He⁺ in a hard sphere with an electric field and a magnetic field

In atomic units and without spin, H = ½(p + A)² − 2/r + 0.6z, with A = 0.45(−y, x, 0), in the continuum ball r < 3, with ψ = 0 at its wall. Enclose E, the lowest level with L_z = 0. Levels are counted within that sector.

Bounds are rounded outwards (lower ones and floors down, upper ones up). Gaps come from the printed numbers.

Split off U = 0.6z + 0.10125(x² + y²), which is at least −1.8 in the ball. The rest, including 0.45L_z, separates, and local energies bound its first levels:
level | orbital | at least | with U = −1.8
1 | 1s | −1.998 | −3.798
2 | 2p | −0.223 | −2.023
3 | 2s | 0.050 | −1.750
4 | 3d | 0.721 | −1.079
5 | 4f | 1.686 | −0.114

Try f = (3 − r)Y(0, 0), where Y(ℓ, m) are normalized spherical harmonics with Condon–Shortley signs.
  zY(0, 0) = r[(√3/3)Y(1, 0)], and ⟨r⟩ = 3/2.
  (x² + y²)Y(0, 0) = r²[(2/3)Y(0, 0) − (2√5/15)Y(2, 0)], and ⟨r²⟩ = 18/7.
With ⟨½p²⟩ = 5/9 and ⟨1/r⟩ = 5/6, ⟨H⟩ ≈ 5/9 − 5/3 + 0.17357, so E ≤ −0.937, and the variance is 1.872. Temple's bound E ≥ ⟨H⟩ − variance/(ρ − ⟨H⟩) needs a floor ρ under level 2 but above ⟨H⟩, and −2.023 is too low.

To raise it, replace U by sU − 1.8(1 − s), so that every level rises with s. A floor ρ for one level then stays valid at larger s. There, each negative root of (H − ρ)v = μ(H − ρ)²v in a basis gives a floor ρ + 1/μ for one of the levels below (Lehmann). With 105 polynomials, and each s chosen beforehand from their Ritz values:
s | floor used | new floors, from level 1 | seconds, given the matrices
0.45 | −0.114 for level 5 | −2.975, −1.320, −0.754, −0.229 | 0.004
0.65 | −0.229 for level 4 | −2.616, −1.057, −0.302 | 0.003
1 | −0.302 for level 3 | −1.997, −0.629 | 0.003
With ρ = −0.629 as the floor for level 2, the single function f gives about −0.9375 − 1.872/0.3085, so E ≥ −7.1. Four orthogonal functions, each normalized, do better:
function | row of H | row of H² | coefficient
(3 − r)Y(0, 0) | −0.938, 0.997, 0.555, 0 | 2.751, −1.496, −0.155, 0.760 | 5
(3 − r)(r − 3/2)Y(0, 0) | 0.997, 0.202, 0.367, 0.474 | −1.496, 5.721, 1.118, 2.118 | −1
r(3 − r)Y(1, 0) | 0.555, 0.367, 0.152, 0.759 | −0.155, 1.118, 1.643, 3.477 | −3
r(3 − r)(r − 15/8)Y(1, 0) | 0, 0.474, 0.759, 2.277 | 0.760, 2.118, 3.477, 14.335 | 1
That mixture has ⟨H⟩ ≈ −49.523/36 ≈ −1.376, ⟨H²⟩ ≈ 112.438/36 ≈ 3.123 and variance 1.23, so −3.1 ≤ E ≤ −1.3.

Lehmann's lower bound is Temple's for the best mixture. Here it and Ritz's upper bound use polynomials in r, x, y and z that vanish at the wall, and Δ ≈ 1.37 is the distance to level 2.
degree | functions | Lehmann from −0.629 | Ritz | gap/Δ | seconds, given the matrices
1 | 1 | −7.1 | −0.9 | 4.5 | 0.002
2 | 3 | −3.3 | −1.5 | 1.3 | 0.002
3 | 6 | −2.70 | −1.88 | 0.60 | 0.003
4 | 10 | −2.25 | −1.97 | 0.20 | 0.003
5 | 15 | −2.033 | −1.994 | 0.028 | 0.002
7 | 28 | −1.99626 | −1.99604 | 1.6e-4 | 0.003
9 | 45 | −1.99604846 | −1.99604792 | 3.9e-7 | 0.004
The first floor, −2.023, is below E itself.

The best function has ⟨z⟩ ≈ −0.164 (f has 0) and ⟨x² + y²⟩ ≈ 0.474 (f has 1.71), and its largest weights are 0.97277 on Y(0, 0), 0.02567 on Y(1, 0), 0.00148 on Y(2, 0), 7.6e-5 on Y(3, 0) and 3.4e-6 on Y(4, 0) (uncertified).

Scaling the applied fields:
factor | steps in s | level 2's floor before | after | lower | upper
0.1 | 0 | −0.403 | −0.403 | −1.99708 | −1.99707
0.3 | 1 | −0.763 | −0.293 | −1.99685 | −1.99684
0.7 | 2 | −1.483 | −0.476 | −1.99608 | −1.99607
1 | 3 | −2.023 | −0.629 | −1.99605 | −1.99604
1.3 | 3 | −2.563 | −0.864 | −1.99788 | −1.99787